Raising a lower bound for paired electrons, one operator at a time: 10 electrons in 9 orbitals of the molecule OC1BC1 with its O–C2 bond stretched to 2.40 Å

The molecule C₂H₅BO (SMILES OC1BC1, with its heavy atoms numbered from the left), with its O–C2 bond stretched from 1.41 to 2.40 Å. Bond lengths in Å: C2–C4 1.54; B–H7 1.16. We keep 10 electrons in 9 localized RHF/6-31G orbitals, and freeze the other 20. Filled in the mean field: 1 = sp(O), 2 = σ(C2–C4), 3 = σ(B–H7), 4 = p(O), 5 = σ(O–C2). Empty: 6 = σ*(O–C2), 7 = p(B), 8 = σ*(C2–C4), 9 = σ*(B–H7).

We keep only the states in which every orbital is empty or holds a pair (seniority zero), so that each orbital is a pseudospin. Let b_p remove the pair from orbital p, and n_p = b_p†b_p. Operators on different orbitals commute, b_p b_p = 0 and b_p b_p† = 1 − n_p. Then H = Σ ε_p n_p + Σ_(p<q) [V_pq n_p n_q + K_pq (b_p†b_q + b_q†b_p)], where ε is the energy of a pair, V the repulsion of two pairs and K the exchange integral. It is defined by these rounded values, in millihartree, and any others are zero.
ε1 = −8519, ε2 = −5629, ε3 = −4510, ε4 = −7655, ε5 = −7202, ε6 = −5954, ε7 = −4050, ε8 = −3982, ε9 = −2805
V12 = 742, V13 = 509, V14 = 2668, V15 = 2065, V16 = 1478, V17 = 597, V18 = 751, V19 = 515, V23 = 906, V24 = 756, V25 = 1074, V26 = 1586, V27 = 1198, V28 = 2079, V29 = 967, V34 = 529, V35 = 657, V36 = 787, V37 = 1604, V38 = 892, V39 = 2166, V45 = 2099, V46 = 1488, V47 = 618, V48 = 762, V49 = 534, V56 = 1433, V57 = 782, V58 = 1064, V59 = 673, V67 = 996, V68 = 1573, V69 = 824, V78 = 1173, V79 = 1646, V89 = 947
K14 = 120, K15 = 70, K16 = 36, K17 = 2, K18 = 2, K23 = 4, K25 = 9, K26 = 22, K27 = 7, K28 = 151, K29 = 6, K35 = 1, K36 = 1, K37 = 43, K38 = 1, K39 = 145, K45 = 29, K46 = 12, K47 = 1, K48 = 1, K56 = 158, K57 = 10, K58 = 13, K59 = 1, K67 = 5, K68 = 27, K69 = 1, K78 = 4, K79 = 31, K89 = 2

E₀ is the lowest energy of this H for 5 pairs. Leaving out states can only raise the energy, so a lower bound for this H is not one for the whole active space. ⟨H⟩ is linear in the moments, the expectation values of normal-ordered products. As H is real, we can take the state to be real, so that a product and its adjoint have the same moment. Minimizing ⟨H⟩ over all values of the moments that meet a chosen set of necessary conditions is a semidefinite program, and gives a lower bound (the moment or sum-of-squares hierarchy, or bootstrap).

The conditions that we impose are:
- Products of occupations have the moments of some probability distribution over determinants with 5 pairs. Any other moment has the box bounds ±0.5.
- The square O†O has ⟨O†O⟩ ≥ 0 for every real combination O of the operators in a chosen basis, so that their moment matrix ⟨A†B⟩ is positive semidefinite. The basis can hold products of b, b† and n on up to two orbitals. The matrix has a block for each change in the number of pairs: b (with nb), b† (with nb†), b†b (with 1, n and nn), bb and b†b†. A moment enters the program when it first appears in H or in a condition, so a larger basis can bring new unknowns. So we test a candidate on the known part of its matrix, leaving out the operators whose products with it are new moments.

This H is small enough to diagonalize, so we do that first. To make a trial state, we take the main kets of the exact lowest state, and optimize and round their amplitudes. This trial state, which we don't normalize, gives an upper bound. Its kets list the orbitals that hold a pair.
ψ = 200|1 2 3 4 5⟩ − 43|1 2 3 4 6⟩ − 18|1 3 4 5 8⟩ − 16|1 2 4 5 9⟩ − 7|1 2 4 5 7⟩ + 4|1 3 4 6 8⟩ + 3|1 2 4 6 9⟩ − 2|1 3 4 5 6⟩ − 2|2 3 4 5 6⟩ + 2|1 2 4 6 7⟩ + |1 4 5 8 9⟩
Its energy is U ≈ −21571.663, and its correlation energy, counted from its first ket, is 62. The orbitals hold 2.00, 1.98, 1.98, 2.00, 1.91, 0.09, 0.00, 0.02 and 0.01 electrons, each rounded separately. By the gap we mean U minus the lower bound, and by a gain or loss a rise or fall of the lower bound. We also use E₀ to judge our progress and decide when to stop.

We start with these operators in the basis:
Block b: b1, b2, b3, b4, b5, b6, b7, b8, b9
The bound is then −21789.6.

At each step we look for single operators or small groups that would rule out the current minimizer, and shortlist them, mainly by cheap estimates that use ψ. We try each candidate by solving again, and keep the one that raises the bound most per operator. Those that we show or work through are picked afterwards: the winner, and a sample that favours large gains and violations. Choices are made before rounding, and ties or very near ties are broken arbitrarily. Gains, losses and computed bounds follow from the rounded gaps, so a very small gain or loss shows as zero. Moments, matrix entries, weights and other diagnostics are each rounded from unrounded values, so they can disagree in the last digits, or show as zero when small. Numbers are computed in floating point unless they are called proved. Proved bounds are rounded outwards, and the windows between them come from the printed numbers, as do percentages. By the minimizer we mean the optimal moments, taken near their analytic centre if they aren't unique.

The dual solution is a certificate: it writes ⟨H⟩ as the bound plus nonnegative terms, such as weighted squares. A term's slack is its value in ψ, so the slacks add up to the gap and show where the bound, or ψ, falls short. In a tight certificate, an operator's square can therefore have a large weight only if the operator nearly annihilates ψ. A certificate's split into squares isn't unique, so squares that we quote in different places can come from different splits.

Step 1. The gap is 217.9. We try 31 candidates, and show 11.
(a) The minimizer has ⟨b1†b4⟩ = −0.5 (0.00 in ψ; coefficient 240 in ⟨H⟩, counting every term with this moment), ⟨n1⟩ = 1, ⟨n4⟩ = 1 and ⟨n1n4⟩ = 1. For O = b4 − 0.9 n1b4 + 0.4 b1,
⟨O†O⟩ = ⟨n4⟩ + 0.81⟨n1n4⟩ + 0.16⟨n1⟩ − 1.8⟨n1n4⟩ + 0.8⟨b1†b4⟩ = 1.00 + 0.81 + 0.16 − 1.80 − 0.40 = −0.23, against 0.17 in ψ.
Adding n1b4 would bring in 7 new moments. It gains 108.2.
(b) For O = n1b4† + n4b1†,
⟨O†O⟩ = [⟨n1⟩ − ⟨n1n4⟩] + [⟨n4⟩ − ⟨n1n4⟩] + 2⟨b1†b4⟩ = 0.00 + 0.00 − 1.00 = −1.00, against less than 0.01 in ψ.
Adding n1b4† and n4b1† would constrain ⟨b1†b4⟩, whose box-bound term has slack 93. They gain 118.3.
(c) For O = b4†b1 + 0.8 n4 − 0.6 n1n4,
⟨O†O⟩ = [⟨n1⟩ − ⟨n1n4⟩] + 0.64⟨n4⟩ + 0.36⟨n1n4⟩ + 1.6⟨b1†b4⟩ − 0.96⟨n1n4⟩ = 0.00 + 0.64 + 0.36 − 0.80 − 0.96 = −0.76, against 0.040 in ψ.
Adding b4†b1, n4 and n1n4 would constrain ⟨b1†b4⟩, whose box-bound term has slack 93. They gain 118.3.
Gains from other candidates: n1b5 → 58.8; n2b1 → 0.6; n2b5 → 3.4; n3b2 → 2.8; n4b1 → 87.8; n5b3 → 0.3; b1†, b4† and b5† → 206.8; b4† and n4b1† → 118.3.
We keep n1b4. To see why n1b4 and b4 go together, note that n1b4|1 2 3 4 5⟩ = b4|1 2 3 4 5⟩. So this ket of ψ is annihilated by n1b4 − b4. Its square averages to less than 0.001 in ψ, against 1.0 for n1b4 alone. The new certificate has n1b4 in the square of b4 − 0.99 n1b4 + 0.1 b1 + …, with weight 1162.

In tables, O combines the new operators, and perhaps some already in the basis, so that its square has a negative average at the minimizer.

Step 2. The gap is 109.7. We try 31 candidates, and show 6.
The off-diagonal moments that lower the minimizer's energy most, relative to ψ, are ⟨b1†b5⟩ = −0.5 (0.00 in ψ; coefficient 140 in ⟨H⟩), ⟨b4†b5⟩ = −0.47 (0.00 in ψ; coefficient 58 in ⟨H⟩), ⟨b1†b4⟩ = −0.09 (0.00 in ψ; coefficient 240 in ⟨H⟩) and ⟨b2†b5⟩ = −0.5 (0.00 in ψ; coefficient 18 in ⟨H⟩).
The minimizer has ⟨n1b4†b5⟩ = −0.5 (0.00 in ψ; coefficient 0 in ⟨H⟩), ⟨b1†b5⟩ = −0.5 (0.00 in ψ; coefficient 140 in ⟨H⟩), ⟨n1⟩ = 0.99, ⟨n1n4⟩ = 0.99, ⟨n1n5⟩ = 0.97 and ⟨b1†b4⟩ = −0.09. For O = b5†b1 + 0.9 b4†b1 + 0.4,
⟨O†O⟩ = [⟨n1⟩ − ⟨n1n5⟩] + 0.81[⟨n1⟩ − ⟨n1n4⟩] + 0.16 + 1.8⟨n1b4†b5⟩ + 0.8⟨b1†b5⟩ + 0.72⟨b1†b4⟩ = 0.02 + 0.00 + 0.16 − 0.90 − 0.40 − 0.06 = −1.18, against 0.21 in ψ.
Adding the constant, b4†b1 and b5†b1 would constrain ⟨b1†b5⟩ and ⟨n1b4†b5⟩, whose box-bound terms have slack 60 + 26 = 86. They gain 62.7.
Other candidates:
add | O | ⟨O†O⟩ | in ψ | gain
n1b5 | b5 − 0.9 n1b5 + 0.5 b1 | −0.23 | 0.26 | 45.5
n3b2 | b2 − 0.9 n3b2 + 0.5 b3 | −0.23 | 0.27 | 2.7
n4b5 | b5 − 0.9 n4b5 + 0.5 n1b4 | −0.24 | 0.26 | 24.0
b2†, b3†, b5† | b2† + b3† + b5† | −2.9 | 0.06 | 6.9
n1b5†, n5b1† | n1b5† + n5b1† | −1.0 | 0.05 | 57.7
We keep n1b5. Note that n1b5|1 2 3 4 5⟩ = b5|1 2 3 4 5⟩. So this ket of ψ is annihilated by n1b5 − b5. Its square averages to less than 0.001 in ψ, against 1.0 for n1b5 alone. The new certificate has n1b5 in the square of b5 − n1b5 + 0.16 b1 + 0.07 b4 + …, with weight 395.

Step 3. The gap is 64.2. We try 31 candidates, and show 8.
(a) The minimizer has ⟨b2†b5⟩ = −0.5 (0.00 in ψ; coefficient 18 in ⟨H⟩), ⟨b2†b3⟩ = −0.5 (0.00 in ψ; coefficient 8 in ⟨H⟩), ⟨b3†b5⟩ = −0.46 (0.00 in ψ; coefficient 2 in ⟨H⟩), ⟨n2⟩ = 0.99, ⟨n3⟩ = 0.99 and ⟨n5⟩ = 0.98. For O = b2† + b3† + b5†,
⟨O†O⟩ = [1 − ⟨n2⟩] + [1 − ⟨n3⟩] + [1 − ⟨n5⟩] + 2⟨b2†b3⟩ + 2⟨b2†b5⟩ + 2⟨b3†b5⟩ = 0.01 + 0.01 + 0.02 − 1.00 − 1.00 − 0.92 = −2.88, against 0.06 in ψ.
Adding b2†, b3† and b5† would constrain ⟨b2†b5⟩ and ⟨b2†b3⟩, whose box-bound terms have slack 3 + 3 = 6. They gain 6.7.
(b) The minimizer has ⟨n1b4†b5⟩ = −0.5 (0.00 in ψ; coefficient 0 in ⟨H⟩), ⟨n1n4⟩ = 0.98 and ⟨n4n5⟩ = 0.98. For O = b5 − 0.9 n4b5 + 0.5 n1b4,
⟨O†O⟩ = ⟨n5⟩ + 0.81⟨n4n5⟩ + 0.25⟨n1n4⟩ − 1.8⟨n4n5⟩ + ⟨n1b4†b5⟩ = 0.98 + 0.79 + 0.25 − 1.76 − 0.50 = −0.24, against 0.26 in ψ.
Adding n4b5 would bring in 7 new moments. It gains 29.5.
Gains from other candidates: b4†b1 and b5†b1 → 26.3; n1b2 → 0.8; n4b1 → 23.2; n1b4† and n4b5† → 26.3; n1b5† and n5b4† → 26.3; b1†b4† and b1†b5† → 11.2.
We keep n4b5. Note that n4b5|1 2 3 4 5⟩ = b5|1 2 3 4 5⟩. So this ket of ψ is annihilated by n4b5 − b5. Its square averages to 0 in ψ, against 1.0 for n4b5 alone. The new certificate has n4b5 in the square of b5 + 0.69 n1b4 − 0.62 n4b5 − 0.61 b4 + …, with weight 550.

If a square averages to −v at the minimizer, forcing it up to zero should raise the bound by about kv²/2, where k is its stiffness. A new operator often gains more than that, since it allows other squares too. One extra solve gives the stiffness of every square: 1/k = gᵀ(∇²Φ)⁻¹g, where g is the gradient of that average with respect to the independent moments, and Φ = −μ Σ log det is the interior-point solver's barrier, summed over the blocks and scalar inequalities, at the central path's point with μ = gap/200. These estimates can be a poor guide, so we leave them out at steps where box bounds account for much of the gap, and out of a step's table, or its set of worked examples, if that has an estimate far above the gap.

Step 4. The gap is 34.7. We try 32 candidates, and show 11.
Terms with most slack, taking at most one from each block: the square of b4 − 0.99 n1b4 + 0.59 b5 − 0.53 n1b5 + … with weight 651 has 22.
(a) The minimizer has ⟨b2†b3⟩ = −0.5 (0.00 in ψ; coefficient 8 in ⟨H⟩), ⟨n2⟩ = 0.99, ⟨n3⟩ = 0.99 and ⟨n2n3⟩ = 0.98. For O = b3 − 0.9 n2b3 + 0.5 b2,
⟨O†O⟩ = ⟨n3⟩ + 0.81⟨n2n3⟩ + 0.25⟨n2⟩ − 1.8⟨n2n3⟩ + ⟨b2†b3⟩ = 0.99 + 0.79 + 0.25 − 1.76 − 0.50 = −0.23, against 0.27 in ψ.
Adding n2b3 would bring in 10 new moments, and give the enlarged matrix the lowest eigenvalue −0.11, whose eigenvector's square has stiffness 790, which suggests a gain of 4.8. It gains 2.4.
(b) The minimizer has ⟨b1†b4⟩ = −0.12 (0.00 in ψ; coefficient 240 in ⟨H⟩), ⟨n1⟩ = 0.98, ⟨n4⟩ = 0.98 and ⟨n1n4⟩ = 0.961. For O = b1 + b4 − n1b4 − 0.9 n4b1,
⟨O†O⟩ = ⟨n1⟩ + ⟨n4⟩ + 1.81⟨n1n4⟩ + 2⟨b1†b4⟩ − 3.8⟨n1n4⟩ = 0.980 + 0.980 + 1.739 − 0.240 − 3.652 = −0.193, against 0.010 in ψ.
Adding n4b1 would bring in 6 new moments, and give eigenvalue −0.057 and stiffness 9700, so we expect 16. It gains 15.0.
Gains from other candidates: the constant, b2†b3 and b5†b2 → 5.4; n1b6 and n5b6 → 7.6; n2b4 → 0.3; n3b5 → 0.2; n5b2 → 3.7; n5b3 → 0.2; b2†, b3† and b5† → 6.6; n2b3† and n3b2† → 2.9; b1†b4† and b4†b5† → 4.7.
We keep n4b1. Note that n4b1|1 2 3 4 5⟩ = b1|1 2 3 4 5⟩. So this ket of ψ is annihilated by n4b1 − b1. Its square averages to 0 in ψ, against 1.0 for n4b1 alone. The new certificate has n4b1 in the square of n1b4 − b4 + 0.44 n4b1 − 0.42 b1 + …, with weight 272.

Step 5. The gap is 19.70. We try 32 candidates, and show 10.
Terms with most slack: the square of b5 − 0.67 n1b5 − 0.28 n4b5 + 0.23 b6 + … with weight 1726 has 10; 6.1(0.5 + ⟨b2†b5⟩) has 3.1.
(a) The minimizer has ⟨b1†b5⟩ = −0.069 (0.00 in ψ; coefficient 140 in ⟨H⟩), ⟨n1n5⟩ = 0.983 (0.956 in ψ), ⟨n1⟩ = 1.00 and ⟨n5⟩ = 0.99. For O = b5 − n1b5 + 0.9 b1 − 0.9 n5b1,
⟨O†O⟩ = ⟨n5⟩ + 1.81⟨n1n5⟩ + 0.81⟨n1⟩ − 3.62⟨n1n5⟩ + 1.8⟨b1†b5⟩ = 0.990 + 1.779 + 0.810 − 3.558 − 0.124 = −0.103, against 0.040 in ψ.
Adding n5b1 would bring in 7 new moments. It gains 4.81.
(b) The minimizer has ⟨b2†b5⟩ = −0.5 (0.00 in ψ; coefficient 18 in ⟨H⟩), ⟨b2†b3⟩ = −0.5 (0.00 in ψ; coefficient 8 in ⟨H⟩), ⟨b3†b5⟩ = −0.45 (0.00 in ψ; coefficient 2 in ⟨H⟩), ⟨n2⟩ = 0.99 and ⟨n3⟩ = 0.99. For O = b2† + b3† + b5†,
⟨O†O⟩ = [1 − ⟨n2⟩] + [1 − ⟨n3⟩] + [1 − ⟨n5⟩] + 2⟨b2†b3⟩ + 2⟨b2†b5⟩ + 2⟨b3†b5⟩ = 0.01 + 0.01 + 0.01 − 1.00 − 1.00 − 0.90 = −2.87, against 0.06 in ψ.
Adding b2†, b3† and b5† gains 6.64.
Gains from other candidates: b2†b1 and b5†b1 → 2.99; n2b4 → 0.34; n4b2 → 0.25; n5b2 → 3.72; n5b3 → 0.18; n5b4 → 4.69; b2† and n2b3† → 2.90; n2b3† and n3b2† → 2.90.
We keep n5b1. The new certificate has n5b1 in the square of n1b5 − 0.93 b5 − 0.14 b1 + 0.14 n5b1 + …, with weight 455.

Step 6. The gap is 14.89. We try 32 candidates, and show 11.
(a) The minimizer has ⟨n4b1†b2⟩ = 0.5 (0.00 in ψ; coefficient 0 in ⟨H⟩), ⟨n2⟩ = 0.99, ⟨n1n2⟩ = 0.99 and ⟨n1n4⟩ = 0.98. For O = b2 − 0.9 n1b2 − 0.5 n4b1,
⟨O†O⟩ = ⟨n2⟩ + 0.81⟨n1n2⟩ + 0.25⟨n1n4⟩ − 1.8⟨n1n2⟩ − ⟨n4b1†b2⟩ = 0.99 + 0.80 + 0.25 − 1.78 − 0.50 = −0.24, against 0.26 in ψ.
Adding n1b2 would bring in 6 new moments. It gains 1.02.
(b) The minimizer has ⟨b4†b5⟩ = −0.13 (0.00 in ψ; coefficient 58 in ⟨H⟩), ⟨n4⟩ = 0.98, ⟨n5⟩ = 0.97 and ⟨n4n5⟩ = 0.956. For O = b4 + b5 − 0.9 n4b5 − 0.9 n5b4,
⟨O†O⟩ = ⟨n4⟩ + ⟨n5⟩ + 1.62⟨n4n5⟩ + 2⟨b4†b5⟩ − 3.6⟨n4n5⟩ = 0.98 + 0.97 + 1.55 − 0.26 − 3.44 = −0.20, against 0.063 in ψ.
Adding n5b4 would bring in 6 new moments. It gains 3.60.
Gains from other candidates: the constant, b2†b1 and b5†b1 → 4.00; b1†b4 and b2†b4 → 0.85; n1b2, n2b5 and n5b2 → 4.47; n2b4 → 0.36; n3b2 → 2.62; n3b6 → 0.16; n5b3 → 0.15; b2†, b3† and b5† → 6.55; n2b3† and n3b2† → 2.90.
We keep n5b4.

Step 7. The gap is 11.29. We try 32 candidates, and show 10.
Off the diagonal, the energy is lowered most by ⟨b2†b5⟩ = −0.5 (0.00 in ψ; coefficient 18 in ⟨H⟩), ⟨b2†b3⟩ = −0.5 (0.00 in ψ; coefficient 8 in ⟨H⟩), ⟨b1†b6⟩ = −0.06 (−0.01 in ψ; coefficient 72 in ⟨H⟩) and ⟨b3†b5⟩ = −0.44 (0.00 in ψ; coefficient 2 in ⟨H⟩).
add | O | ⟨O†O⟩ | in ψ | gain
b3†b2, n3, n2n3 | b3†b2 + 0.8 n3 − 0.6 n2n3 | −0.76 | 0.052 | 2.92
n2b3 | b3 − 0.9 n2b3 + 0.5 b2 | −0.24 | 0.27 | 2.45
n2b5 | b5 − 0.9 n2b5 + 0.5 b2 | −0.23 | 0.27 | 2.81
n2b5, n4b2, n5b2 | n4b2 + n4b5 − 0.8 n2b5 − 0.8 n5b2 | −0.85 | 0.13 | 3.49
n3b2 | b2 − 0.9 n3b2 + 0.4 b3 | −0.23 | 0.18 | 2.63
n3b4 | b4 − 0.9 n3b4 + 0.5 b3 | −0.23 | 0.27 | 0.09
n5b2 | b2 − 0.9 n5b2 + 0.5 b5 | −0.21 | 0.29 | 2.10
n5b3 | b3 − 0.9 n5b3 + 0.4 n4b5 | −0.16 | 0.21 | 0.14
n2b1†, n4b2† | n2b1† − n4b2† | −1.0 | 0.01 | 0.99
n2b3†, n3b2† | n2b3† + n3b2† | −1.0 | 0.02 | 2.92
We keep n2b5. Note that n2b5|1 2 3 4 5⟩ = b5|1 2 3 4 5⟩. So this ket of ψ is annihilated by n2b5 − b5. Its square averages to 0.0077 in ψ, against 0.95 for n2b5 alone. The new certificate has n2b5 in the square of b5 − 0.45 n2b5 − 0.41 n1b5 − 0.14 n4b5 + …, with weight 117.

Step 8. The gap is 8.48. We try 32 candidates, and show 8.
Terms with most slack: 6.0(0.5 + ⟨b2†b3⟩) has 3.0; the square of b6 + 0.57 b5 − 0.28 n1b5 + 0.13 b7 + … with weight 623 has 1.9; 1.7(0.5 − ⟨b1†b2⟩) has 0.8.
(a) The minimizer has ⟨n5b1†b3⟩ = 0.34 (0.00 in ψ; coefficient 0 in ⟨H⟩), ⟨n3⟩ = 0.99, ⟨n1n3⟩ = 0.993 and ⟨n1n5⟩ = 0.95. For O = b3 − 0.9 n1b3 − 0.3 n5b1,
⟨O†O⟩ = ⟨n3⟩ + 0.81⟨n1n3⟩ + 0.09⟨n1n5⟩ − 1.8⟨n1n3⟩ − 0.6⟨n5b1†b3⟩ = 0.990 + 0.804 + 0.086 − 1.787 − 0.204 = −0.111, against 0.10 in ψ.
Adding n1b3 would bring in 8 new moments. It gains 0.04.
(b) The minimizer has ⟨b2†b3⟩ = −0.5 (0.00 in ψ; coefficient 8 in ⟨H⟩), ⟨n2⟩ = 0.99 and ⟨n2n3⟩ = 0.99. For O = b2 − 0.9 n3b2 + 0.4 b3,
⟨O†O⟩ = ⟨n2⟩ + 0.81⟨n2n3⟩ + 0.16⟨n3⟩ − 1.8⟨n2n3⟩ + 0.8⟨b2†b3⟩ = 0.99 + 0.80 + 0.16 − 1.78 − 0.40 = −0.23, against 0.18 in ψ.
Adding n3b2 would bring in 13 new moments. It gains 2.72.
(c) For O = n2b3† + n3b2†,
⟨O†O⟩ = [⟨n2⟩ − ⟨n2n3⟩] + [⟨n3⟩ − ⟨n2n3⟩] + 2⟨b2†b3⟩ = 0.00 + 0.00 − 1.00 = −1.00, against 0.02 in ψ.
Adding n2b3† and n3b2† would constrain ⟨b2†b3⟩, whose box-bound term has slack 3.0. They gain 3.05.
Gains from other candidates: b1†b4 and b2†b4 → 0.93; b3†b2, n3 and n2n3 → 3.05; n2b3 → 2.58; b2† and n2b3† → 3.04; n2b1† and n4b2† → 0.94.
We keep n3b2. The new certificate has n3b2 in the square of b2 − 0.98 n3b2 + 0.11 b3 + 0.06 n2b5 + …, with weight 28.

Step 9. The gap is 5.76. We try 32 candidates, and show 9.
Terms with most slack: the square of b6 + 0.59 b5 − 0.28 n1b5 + 0.14 b7 + … with weight 644 has 1.8; 1.6(0.5 − ⟨n3b1†b2⟩) has 0.8.
(a) The minimizer has ⟨n4b1†b2⟩ = 0.50 (0.00 in ψ; coefficient 0 in ⟨H⟩), ⟨n1⟩ = 1.00, ⟨n4⟩ = 1.00, ⟨n1n4⟩ = 1.00, ⟨n2n4⟩ = 0.99, ⟨b1†b4⟩ = 0.00 and ⟨n1b2†b4⟩ = 0.44. For O = b2†b4 − 0.9 b1†b4 − 0.3 n1,
⟨O†O⟩ = [⟨n4⟩ − ⟨n2n4⟩] + 0.81[⟨n4⟩ − ⟨n1n4⟩] + 0.09⟨n1⟩ − 1.8⟨n4b1†b2⟩ − 0.6⟨n1b2†b4⟩ + 0.54⟨b1†b4⟩ = 0.01 + 0.00 + 0.09 − 0.90 − 0.26 + 0.00 = −1.06, against 0.10 in ψ.
Adding n1, b1†b4 and b2†b4 would give eigenvalue −0.56 and stiffness 19, so we expect 3.0. They gain 1.17.
(b) The minimizer has ⟨n3n4b1†b2⟩ = 0.5 (0.00 in ψ; coefficient 0 in ⟨H⟩), ⟨n1n2⟩ = 0.99, ⟨n2n3⟩ = 0.98 and ⟨n1n2n4⟩ = 0.99. For O = n4b1 − 0.9 n2b1 − 0.5 n3b2,
⟨O†O⟩ = ⟨n1n4⟩ + 0.81⟨n1n2⟩ + 0.25⟨n2n3⟩ − 1.8⟨n1n2n4⟩ − ⟨n3n4b1†b2⟩ = 1.00 + 0.80 + 0.25 − 1.78 − 0.50 = −0.23, against 0.26 in ψ.
Adding n2b1 would bring in 7 new moments, and give eigenvalue −0.22 and stiffness 33, so we expect 0.80. It gains 1.04.
(c) The minimizer has ⟨n3b1†b2⟩ = 0.5 (0.00 in ψ; coefficient 0 in ⟨H⟩), ⟨n3⟩ = 0.99 and ⟨n1n3⟩ = 0.99. For O = b1†b3 − b2†b3,
⟨O†O⟩ = [⟨n3⟩ − ⟨n1n3⟩] + [⟨n3⟩ − ⟨n2n3⟩] − 2⟨n3b1†b2⟩ = 0.00 + 0.01 − 1.00 = −0.99, against 0.01 in ψ.
Adding b1†b3 and b2†b3 would give eigenvalue −0.50 and stiffness 29, so we expect 3.6. They gain 1.05.
Gains from other candidates: n1b2 → 0.97; n5b3 → 0.15; b1† and n3b2† → 1.05; n1b2† and n3b1† → 1.05; n2b1† and n3b2† → 1.06; n2b1† and n4b2† → 0.92.
We keep n2b1.

Step 10. The gap is 4.72. We try 32 candidates, and show 6.
Off the diagonal, the energy is lowered most by ⟨b1†b6⟩ = −0.05 (−0.01 in ψ; coefficient 72 in ⟨H⟩), ⟨b2†b5⟩ = −0.08 (0.00 in ψ; coefficient 18 in ⟨H⟩) and ⟨b3†b5⟩ = −0.50 (0.00 in ψ; coefficient 2 in ⟨H⟩).
add | lowest eigenvector of the enlarged matrix | eigenvalue −v | eigenvector's square in ψ | k | kv²/2 | gain
b2†b3, b4†b3 | 0.7 b4†b3 − 0.7 b2†b3 | −0.49 | 0.004 | 5.6 | 0.67 | 0.36
n1b6 | 0.8 b6 − 0.6 n1b6 − 0.07 n2b1 + 0.05 n4b1 + … | −0.0014 | 0.0013 | 310000 | 0.30 | 0.52
n2b3 | 0.5 b3 − 0.5 n2b3 + 0.4 b2 − 0.4 n3b2 + … | −0.040 | 0.0049 | 100 | 0.08 | 0.33
n5b2 | 0.5 n5b2 + 0.5 n2b5 + 0.4 b4 − 0.3 n3b2 + … | −0.057 | 0.031 | 55 | 0.09 | 0.29
n8b5 | 0.6 n2b5 + 0.5 n8b5 + 0.5 b8 − 0.3 b5 + … | −0.0024 | 0.0023 | 110000 | 0.32 | 0.35
b2†b5†, b2†b8† | 0.7 b2†b5† − 0.7 b2†b8† | −0.0074 | 0.00042 | 23000 | 0.63 | 0.35
We keep n1b6.

Step 11. The gap is 4.20. We try 32 candidates, and show 8.
Terms with most slack: the square of b6 + 0.56 b5 + 0.32 b7 − 0.28 n1b5 + … with weight 632 has 1.2; 0.55(0.5 − ⟨n1n3b2†b4⟩) has 0.27.
add | eigenvector | −v | in ψ | k | kv²/2 | gain
b2†b3, b4†b3 | 0.7 b4†b3 − 0.7 b2†b3 | −0.49 | 0.004 | 6.1 | 0.73 | 0.36
n1b3 | 0.7 b3 − 0.6 n1b3 − 0.4 n5b1 + 0.2 n2b1 + … | −0.086 | 0.064 | 4.1 | 0.02 | 0.03
n2b4 | 0.8 n2b4 − 0.4 n1b4 − 0.4 b4 + 0.3 n3b2 + … | −0.16 | 0.17 | 13 | 0.17 | 0.39
n8b5 | 0.6 n2b5 + 0.5 b8 + 0.5 n8b5 − 0.4 b5 + … | −0.0025 | 0.0023 | 170000 | 0.53 | 0.47
n9b2 | 0.5 b2 − 0.5 n3b2 − 0.5 b9 − 0.4 n9b2 + … | −0.0015 | 0.0027 | 370000 | 0.42 | 0.18
b3†, n3b2† | 0.7 b3† + 0.7 n3b2† | −0.063 | 0.0078 | 590 | 1.2 | 0.30
n2b3†, n3b2† | 0.7 n2b3† + 0.7 n3b2† | −0.063 | 0.0078 | 620 | 1.2 | 0.32
b2†b5†, b2†b8† | 0.7 b2†b5† − 0.7 b2†b8† | −0.0078 | 0.00042 | 29000 | 0.88 | 0.47
We keep n8b5. The new certificate has n8b5 in the square of b5 − 0.95 n8b5 − 0.91 n2b5 − 0.15 b8 + …, with weight 263.

Step 12. The gap is 3.73. We try 32 candidates, and show 10.
add | eigenvector | −v | in ψ | k | kv²/2 | gain
b2†b3, b4†b3 | 0.7 b4†b3 − 0.7 b2†b3 | −0.49 | 0.004 | 7.3 | 0.88 | 0.40
b4†b2, n1n3, n2n3 | 0.7 b4†b2 − 0.6 n1n3 + 0.4 n2n3 | −0.38 | 0.026 | 11 | 0.79 | 0.41
n2b3 | 0.5 b3 − 0.5 n2b3 + 0.4 b2 − 0.4 n3b2 + … | −0.038 | 0.0068 | 170 | 0.12 | 0.31
n2b4 | 0.8 n2b4 − 0.3 n1b4 − 0.3 b4 + 0.3 n3b2 + … | −0.18 | 0.20 | 13 | 0.21 | 0.37
n3b5 | 0.8 n3b5 − 0.4 b3 − 0.3 b5 − 0.3 n1b5 + … | −0.20 | 0.23 | 6.6 | 0.13 | 0.26
n4b2 | 0.7 n4b2 − 0.5 n3b2 − 0.4 b2 + 0.2 n1b4 + … | −0.16 | 0.18 | 16 | 0.20 | 0.36
n5b2 | 0.6 b1 + 0.5 n5b2 − 0.4 n2b1 − 0.3 n3b2 + … | −0.030 | 0.017 | 35 | 0.02 | 0.05
b2†, n2b3† | 0.7 n2b3† + 0.7 b2† | −0.063 | 0.0078 | 600 | 1.2 | 0.31
n1b2†, n3b4† | 0.7 n3b4† − 0.7 n1b2† | −0.49 | 0.004 | 7.3 | 0.88 | 0.40
n2b3†, n3b2† | 0.7 n2b3† + 0.7 n3b2† | −0.063 | 0.0078 | 630 | 1.3 | 0.31
We keep n2b4. The new certificate has n2b4 in the square of n2b4 − 0.8 n1b4 − 0.43 n4b1 + 0.36 n2b1 + …, with weight 4.5.

Step 13. The gap is 3.36. We try 32 candidates, and show 10.
Off the diagonal, the energy is lowered most by ⟨b5†b6⟩ = −0.210 (−0.205 in ψ; coefficient 316 in ⟨H⟩), ⟨b1†b6⟩ = −0.029 (−0.009 in ψ; coefficient 72 in ⟨H⟩) and ⟨b1†b5⟩ = −0.006 (0.002 in ψ; coefficient 140 in ⟨H⟩).
add | eigenvector | −v | in ψ | k | kv²/2 | gain
b3†b1, b5†b1 | 0.7 b3†b1 + 0.7 b5†b1 | −0.47 | 0.025 | 4.5 | 0.50 | 0.25
n2b3 | 0.5 b3 − 0.5 n2b3 + 0.4 b2 − 0.4 n3b2 + … | −0.041 | 0.0073 | 79 | 0.07 | 0.31
n2b6 | 0.8 n2b6 + 0.4 b6 + 0.4 n1b6 + 0.1 n2b5 + … | −0.013 | 0.0016 | 1500 | 0.13 | 0.02
n3b5 | 0.8 n3b5 − 0.4 b3 − 0.2 b5 − 0.2 n4b5 + … | −0.20 | 0.22 | 7.3 | 0.15 | 0.26
n3b6 | 0.7 n3b6 − 0.5 n1b6 − 0.4 b6 − 0.3 n3b2 + … | −0.010 | 0.014 | 2500 | 0.13 | 0.21
n8b3 | 0.8 n8b5 + 0.6 n8b3 + 0.03 b5 + … | −0.018 | 0.010 | 13 | <0.01 | 0.00
n8b6 | 0.6 n8b6 − 0.6 n1b6 − 0.5 b6 + 0.2 b8 + … | −0.0061 | 0.00022 | 6000 | 0.11 | 0.01
n2b3†, n3b2† | 0.7 n2b3† + 0.7 n3b2† | −0.062 | 0.0078 | 630 | 1.2 | 0.31
n3b5†, n5b3† | 0.7 n5b3† + 0.7 n3b5† | −0.47 | 0.025 | 4.7 | 0.52 | 0.27
b2†b3†, b3†b9† | 0.7 b2†b3† − 0.7 b3†b9† | −0.0051 | 0.00058 | 35000 | 0.46 | 0.16
We keep n2b3.

Step 14. The gap is 3.05. We try 31 candidates, and show 10.
add | eigenvector | −v | in ψ | k | kv²/2 | gain
1, b3†b1, b5†b1 | 0.8 b3†b1 + 0.6 b5†b1 − 0.2 | −0.55 | 0.078 | 4.5 | 0.68 | 0.43
b3†b2, b5†b2 | 0.7 b3†b2 + 0.7 b5†b2 | −0.48 | 0.025 | 6.3 | 0.73 | 0.36
n2b6 | 0.8 n2b6 + 0.4 b6 + 0.4 n1b6 + 0.1 n2b5 + … | −0.013 | 0.0018 | 1500 | 0.13 | 0.03
n3b1 | 0.7 n3b1 + 0.3 n2b3 + 0.3 b3 − 0.3 b1 + … | −0.31 | 0.52 | 1.1 | 0.05 | 0.09
n3b4 | 0.7 n3b4 + 0.3 n2b3 + 0.3 b3 − 0.3 b4 + … | −0.30 | 0.49 | 0.79 | 0.04 | 0.04
n3b5 | 0.7 n3b5 − 0.3 n2b3 − 0.3 b3 − 0.3 n2b5 + … | −0.28 | 0.43 | 3.6 | 0.14 | 0.33
n5b2 | 0.5 n5b2 + 0.5 b4 + 0.4 b1 − 0.3 b2 + … | −0.042 | 0.051 | 16 | 0.01 | 0.07
n2b3†, n2b5† | 0.7 n2b3† + 0.7 n2b5† | −0.48 | 0.025 | 6.3 | 0.73 | 0.36
n2b5†, n5b3† | 0.7 n5b3† + 0.7 n2b5† | −0.48 | 0.025 | 6.3 | 0.73 | 0.36
b3†b8†, b5†b8† | 0.7 b3†b8† + 0.7 b5†b8† | −0.48 | 0.025 | 6.3 | 0.73 | 0.36
We keep n3b5.

With 14 operators added, the bound is −21574.382 and the gap is 2.719. We stop here to keep the program small.

The sum-of-squares certificate for the conditions that we chose, rounded to rational numbers and verified in exact arithmetic, proves E₀ ≥ −21574.383. These are some of its main squares:
weight | operator | slack
1800 | b9 + 0.08 b3 + … | 0.04
1638 | b8 + 0.09 b2 + … | 0.08
1228 | b6 − 0.42 n1b6 + 0.13 b5 + 0.03 b1 + … | 0.80
1060 | b7 + 0.04 b3 + … | 0.14
900 | b5 − 0.57 n1b5 − 0.24 n8b5 − 0.22 n2b5 + … | 0.52
295 | n1b6 + 0.14 n1b5 − 0.11 b1 + 0.08 n2b1 + … | 0.21

With the trial state, we have proved −21574.383 ≤ E₀ ≤ −21571.663, a window of 2.720, or 4.4% of ψ's correlation energy. Our earlier diagonalization gave E₀ ≈ −21571.905, so the lower bound is off by 2.478 and the upper by 0.242.